Low levels of a sum of two powers in six dimensions, bounded by tangent power laws

In the continuum in six dimensions, H = −∇² + V(r) (ħ = 1, mass ½), with V(r) = r² + 15√r. A level (n,ℓ) has n radial nodes and angular momentum ℓ. Bound (0,0), (0,1), (1,0), (0,2), (1,1), (2,0), (0,4), (2,1) and (3,0), with errors relative to each level's kinetic energy.

Bounds are rounded outwards (lower ones down, upper ones up). Errors and gaps come from the printed numbers.

Here V′ = 7.5/√r + 2r is positive, and V″ = 2 − 3.75/r^(3/2). If V is a convex function of h(r), each tangent c + a h lies below V and bounds every level from below, by min–max. Concavity gives upper bounds. Any contact radius t is valid. The tables round the best t, and give the tangent's a and c, the level in the potential a h, and the bound that results. Errors are measured from the middle of the node count's intervals, in the last table.

For h = −1/r, rV″ + 2V′ = 11.25/√r + 6r is positive, so V is convex in h. Then a = 7.5t^(3/2) + 2t³ and c = 22.5√t + 3t². The Coulomb levels give E ≥ c − 0.25a²/N², with N = n + ℓ + 2.5. This is best where t³V′ = 7.5t^(5/2) + 2t⁴ equals 2N².
level | N | t | a | c | level of a h | lower | error
(0,0) | 2.5 | 1.1 | 11.315 | 27.228 | −5.121 | 22.10 | 25%
(0,1) | 3.5 | 1.39 | 17.662 | 32.323 | −6.366 | 25.95 | 19%
(1,0) | 3.5 | 1.39 | 17.662 | 32.323 | −6.366 | 25.95 | 50%
(0,2) | 4.5 | 1.64 | 24.574 | 36.883 | −7.455 | 29.42 | 16%
(1,1) | 4.5 | 1.64 | 24.574 | 36.883 | −7.455 | 29.42 | 41%
(2,0) | 4.5 | 1.64 | 24.574 | 36.88 | −7.46 | 29.4 | 62%
(0,4) | 6.5 | 2.1 | 41.35 | 45.84 | −10.12 | 35.7 | 12%
(2,1) | 5.5 | 1.87 | 32.26 | 41.26 | −8.60 | 32.6 | 54%
(3,0) | 5.5 | 1.87 | 32.26 | 41.26 | −8.60 | 32.6 | 70%

For h = r², rV″ − V′ = −11.25/√r is negative, so V is concave in h. Then a = 3.75/t^(3/2) + 1 and c = 11.25√t. The oscillator gives E ≤ c + M√a, with M = 4n + 2ℓ + 6. This is best where t³V′ = 7.5t^(5/2) + 2t⁴ equals 0.5M².
level | M | t | a | c | level of a h | upper | error
(0,0) | 6 | 1.25 | 3.6833 | 12.578 | 11.515 | 24.10 | 10%
(0,1) | 8 | 1.52 | 3.0011 | 13.870 | 13.859 | 27.73 | 6.8%
(1,0) | 10 | 1.76 | 2.6061 | 14.925 | 16.143 | 31.07 | 15%
(0,2) | 10 | 1.76 | 2.6061 | 14.925 | 16.143 | 31.07 | 5.0%
(1,1) | 12 | 1.98 | 2.34596412 | 15.830153 | 18.379849 | 34.22 | 12%
(2,0) | 14 | 2.2 | 2.149 | 16.69 | 20.52 | 37.3 | 16%
(0,4) | 14 | 2.2 | 2.1492 | 16.6864 | 20.5242 | 37.22 | 3.1%
(2,1) | 16 | 2.4 | 2.009 | 17.43 | 22.68 | 40.2 | 14%
(3,0) | 18 | 2.5 | 1.949 | 17.79 | 25.13 | 43.0 | 15%

For h = √r, rV″ + V′/2 = 3r is positive, so V is convex in h. Then a = 15 + 4t^(3/2) and c = −3t². By scaling, E ≥ c + ε a^(4/5), where ε is a node-count bound for −∇² + √r.
level | ε | t | a | c | level of a h | lower | error
(0,0) | 2.4885 | 1.19 | 20.1925 | −4.2483 | 27.5480 | 23.29 | 4.2%
(0,1) | 2.8118 | 1.47 | 22.129 | −6.483 | 33.493 | 27.01 | 3.7%
(1,0) | 2.9914 | 1.63 | 23.324 | −7.971 | 37.164 | 29.19 | 8.9%
(0,2) | 3.0874 | 1.71 | 23.944 | −8.772 | 39.170 | 30.39 | 3.5%
(1,1) | 3.242 | 1.85 | 25.065 | −10.268 | 42.665 | 32.39 | 8.6%
(2,0) | 3.3963 | 2 | 26.314 | −12.00 | 46.47 | 34.4 | 13%
(0,4) | 3.5493 | 2.1 | 27.1728 | −13.230 | 49.825 | 36.59 | 3.0%
(2,1) | 3.6044 | 2.2 | 28.053 | −14.52 | 51.91 | 37.3 | 12%
(3,0) | 3.7412 | 2.3 | 28.95 | −15.87 | 55.25 | 39.3 | 15%

A validated node count gives the true levels. They are shown with the gap between the best bounds above, the uncertified kinetic energy and mean radius, and the local power 1 + rV″/V′ there:
level | E between | envelope gap | ⟨T⟩ | ⟨r⟩ | power
(0,0) | 23.528 and 23.529 | 14% | 5.67 | 1.21 | 0.89
(0,1) | 27.264 and 27.265 | 10% | 6.86 | 1.48 | 0.99
(1,0) | 29.891 and 29.892 | 24% | 7.88 | 1.66 | 1.04
(0,2) | 30.670 and 30.671 | 8.5% | 8.01 | 1.72 | 1.06
(1,1) | 33.162 and 33.163 | 20% | 9.03 | 1.88 | 1.11
(2,0) | 35.67 and 35.68 | 29% | 10.1 | 2.03 | 1.15
(0,4) | 36.896 and 36.897 | 6.1% | 10.3 | 2.15 | 1.19
(2,1) | 38.68 and 38.69 | 26% | 11.2 | 2.22 | 1.20
(3,0) | 41.11 and 41.12 | 30% | 12.2 | 2.36 | 1.24

Of the eight steps between these levels in order of energy, the envelopes prove (0,0) < (0,1), (0,1) < (1,0), (0,2) < (1,1), (1,1) < (2,0) and (0,4) < (2,1).